Bounds from closed walks for the attractive Hubbard model on the rectangular lattice at n = 1

Spin-½ electrons move on an infinite two-dimensional lattice. The bond vectors, in the lattice basis, are of two types:
  α (chains): (1,0), with t = 1
  β (between chains): (0,1), with t = 0.7
Each site has four bonds.

  H = −Σ_bonds t T_ij + Σ_sites U d_i,

with T_ij = Σ_σ (c†_iσ c_jσ + h.c.), n_i = n_i↑ + n_i↓ and d_i = n_i↑ n_i↓. Here U = −6. There is n = 1 electron per site, and e is the ground-state energy per site. What do closed walks prove about e and ⟨d⟩?

Bounds are rounded outwards (lower ones down, upper ones up). Gaps come from the printed bounds, as does the percentage after “at least”, which is rounded down.

The Langer–Mattis bound. The lattice is bipartite, so averaging over particle–hole conjugation makes every ⟨n_iσ⟩ = ½. Then b_iσ = (2n_i,−σ − 1)c_iσ has {b, b†} = 1 and ⟨{c, b†}⟩ = 0, so c and b obey Pauli's principle as two orbitals would. Since d = (c†b + b†c)/4 + n_σ/2, H is quadratic in them apart from U/4 per site, and a level ε of the hopping matrix gives the block [[ε, −0.75], [−0.75, 0]] for each spin. Filling the negative levels gives
  e ≥ −1.5 − avg √(ε² + 2.25),
where avg is the mean over that matrix's spectrum. The Fermi sea in a staggered potential ±Δ, averaged over its sign, has ⟨d_i⟩ = ¼ + m_i², m_i being its staggered shift of ⟨n_i↑⟩. With |U|m² ≥ 2Δm − Δ²/|U|,
  e ≤ −1.5 + Δ²/6 − avg √(ε² + Δ²).

The band is ε = −2 cos k₁ − 1.4 cos k₂. Let w count the walks of j steps to each site, weighted by the product of their t. Then Σw², averaged over the start, is M_2j = avg ε^2j.
  From the origin, by j:
    1: 1 on (−1,0), (1,0); 0.7 on (0,−1), (0,1). Σw² = 2.98.
    2: 2.98 on (0,0); 1.4 on (−1,−1), (−1,1), (1,−1), (1,1); 1 on (−2,0), (2,0); 0.49 on (0,−2), (0,2). Σw² = 19.2006.
    3: 5.94 on (−1,0), (1,0); 5.229 on (0,−1), (0,1); 2.1 on (−2,−1), (−2,1), (2,−1), (2,1); 1.47 on (−1,−2), (−1,2), (1,−2), (1,2); 1 on (−3,0), (3,0); 0.343 on (0,−3), (0,3). Σw² = 153.77098.
    4: 19.2006 on (0,0); 12.516 on 4 sites; 9.88 on (−2,0), (2,0); 6.8404 on (0,−2), (0,2); 2.94 on 4 sites; 2.8 on 4 sites; 1.372 on 4 sites; 1 on (−4,0), (4,0); 0.2401 on (0,−4), (0,4). Σw² ≈ 1359.7.
    5: 46.603 on (−1,0), (1,0); 43.2607 on (0,−1), (0,1); 24.29 on 4 sites; 19.502 on 4 sites; 14.8 on (−3,0), (3,0); 7.70035 on (0,−3), (0,3); 4.9 on 4 sites; 3.5 on 4 sites; 3.43 on 4 sites; 1.2005 on 4 sites; 1 on (−5,0), (5,0); 0.16807 on (0,−5), (0,5). Σw² ≈ 12725.
Carried on to j = 6, this gives M_2 = 2.98, M_4 = 19.2006, M_6 = 153.77098, M_8 ≈ 1359.7, M_10 ≈ 12725 and M_12 ≈ 123560. Numbers marked ≈ are rounded from exact fractions, which the later steps use.

In x = ε², the square root has negative even derivatives and positive odd ones. So Gauss's quadrature overestimates its mean, and Radau's, with an extra node at x = 0, underestimates it.
  One Gauss node, at M_2: e ≥ −1.5 − √(2.98 + 2.25) ≥ −3.7870.
  One Radau node, at M_4/M_2 ≈ 6.4432 with weight M_2²/M_4 ≈ 0.46251, and Δ = 2.6: −1.5 + 169/150 − (0.53749) × 2.6 − (0.46251)√(6.4432 + 6.76) gives e ≤ −3.4513.
More nodes are zeros of the orthogonal polynomials P_(j+1) = εP_j − a_j P_(j−1), with a_j = 2.98, 51601/14900, ≈2.9126, ≈2.9164, ≈2.9981, ≈2.8132. An equation with ≈ has rounded coefficients, and the nodes solve the exact one. Each sum is of weight × square root, and its bound is certified from unrounded values.
  Gauss, to M_6: x² − 9.3557x + 8.6795 ≈ 0 at 1.044284 and 8.311464; 0.733636 × 1.815016 + 0.266364 × 3.249841 ≈ 2.197202, so e ≥ −3.6973.
  Radau, to M_8, Δ = 2.6: x² − 12.272x + 27.471 ≈ 0 at 2.94532 and 9.32687; 0.36767 × 2.60000 + 0.45720 × 3.11534 + 0.17513 × 4.01084 ≈ 3.08269, so e ≤ −3.4560.
  Gauss, to M_10: x³ − 15.27x² + 55.52x − 26.022 ≈ 0 at 0.54846, 4.76528 and 9.95655; 0.57409 × 1.67286 + 0.30349 × 2.64864 + 0.12242 × 3.49379 ≈ 2.19192, so e ≥ −3.6920.
  Radau, to M_12, Δ = 2.6: x³ − 18.083x² + 90.044x − 103.3 ≈ 0 at 1.63630, 6.10325 and 10.34394; 0.27505 × 2.60000 + 0.41020 × 2.89764 + 0.22331 × 3.58654 + 0.09144 × 4.13569 ≈ 3.08282, so e ≤ −3.4561.
Walks of 16 steps give −3.6915 ≤ e ≤ −3.4561, and of 24 or 32 steps give −3.6914 ≤ e ≤ −3.4561, in <0.1 s. By Radau's rule the lower formula is at most −3.6913.

Anderson's bound instead spreads one cell of H − μN over equivalent terms of an operator h on the sites 01 02 10 11 12 21, numbered from 1, and takes its lowest level over all particle numbers. Sites are named by position, so 10 is the site at (1,0). The best weights, at μ = −3, round to
  h = −0.51 T_14 − 0.06 T_25 − 0.43 T_46 − 0.09 T_12 − 0.27 T_34 − 0.34 T_45 − 0.68 d_1 − 0.26 d_2 + 0.03 d_3 − 4.65 d_4 − 0.12 d_5 − 0.32 d_6 + 0.34 n_1 + 0.13 n_2 − 0.02 n_3 + 2.33 n_4 + 0.06 n_5 + 0.16 n_6.
With 0, 1, 2, … electrons the lowest levels are about 0.00, −0.14, −0.70, −0.716, −0.756, −0.759, −0.761, −0.760, −0.765, −0.718, −0.71, −0.14, 0.00. The proved minimum gives e ≥ −0.7650 − 3 = −3.7650. A separate certificate, not shown, has less rounded coefficients, and its own minimum over all particle numbers gives −3.7603.
Below, U varies, and the best bounds' gap is relative to U/2 minus the upper bound.
U | Langer–Mattis | cluster | upper bound | gap
−1.5 | −1.8945 | −2.1416 | −1.8099 | 8.0%
−3 | −2.4466 | −2.6306 | −2.2636 | 24%
−6 | −3.6914 | −3.7603 | −3.4561 | 52%
−12 | −6.4330 | −6.4004 | −6.2425 | 65%
−24 | −12.2383 | −12.1857 | −12.1234 | 50%
The cluster is better at U = −12 and −24. At large |U| the two formulas tend to U/2 − 5.96/|U| and U/2 − 2.98/|U|.

At U = −6, a matrix-product state of bond dimension 120 on independent strips improves the upper bound to −3.4747, so at least 7% of the gap between the two 32-step bounds lies on the upper side. Thus −3.6914 ≤ e ≤ −3.4747. The lower bound comes from walks of 32 steps, by a separate certificate that is not shown. Since e is concave in U with slope ⟨d⟩, the chord to U = −1.5 gives ⟨d⟩ ≥ (−1.8945 + 3.4747)/4.5 ≥ 0.351, and that to U = −24 gives ⟨d⟩ ≤ (−3.4747 + 12.1857)/18 ≤ 0.484. Uncertified, the lower formula's slope is 0.435, and the best trial state has 0.441.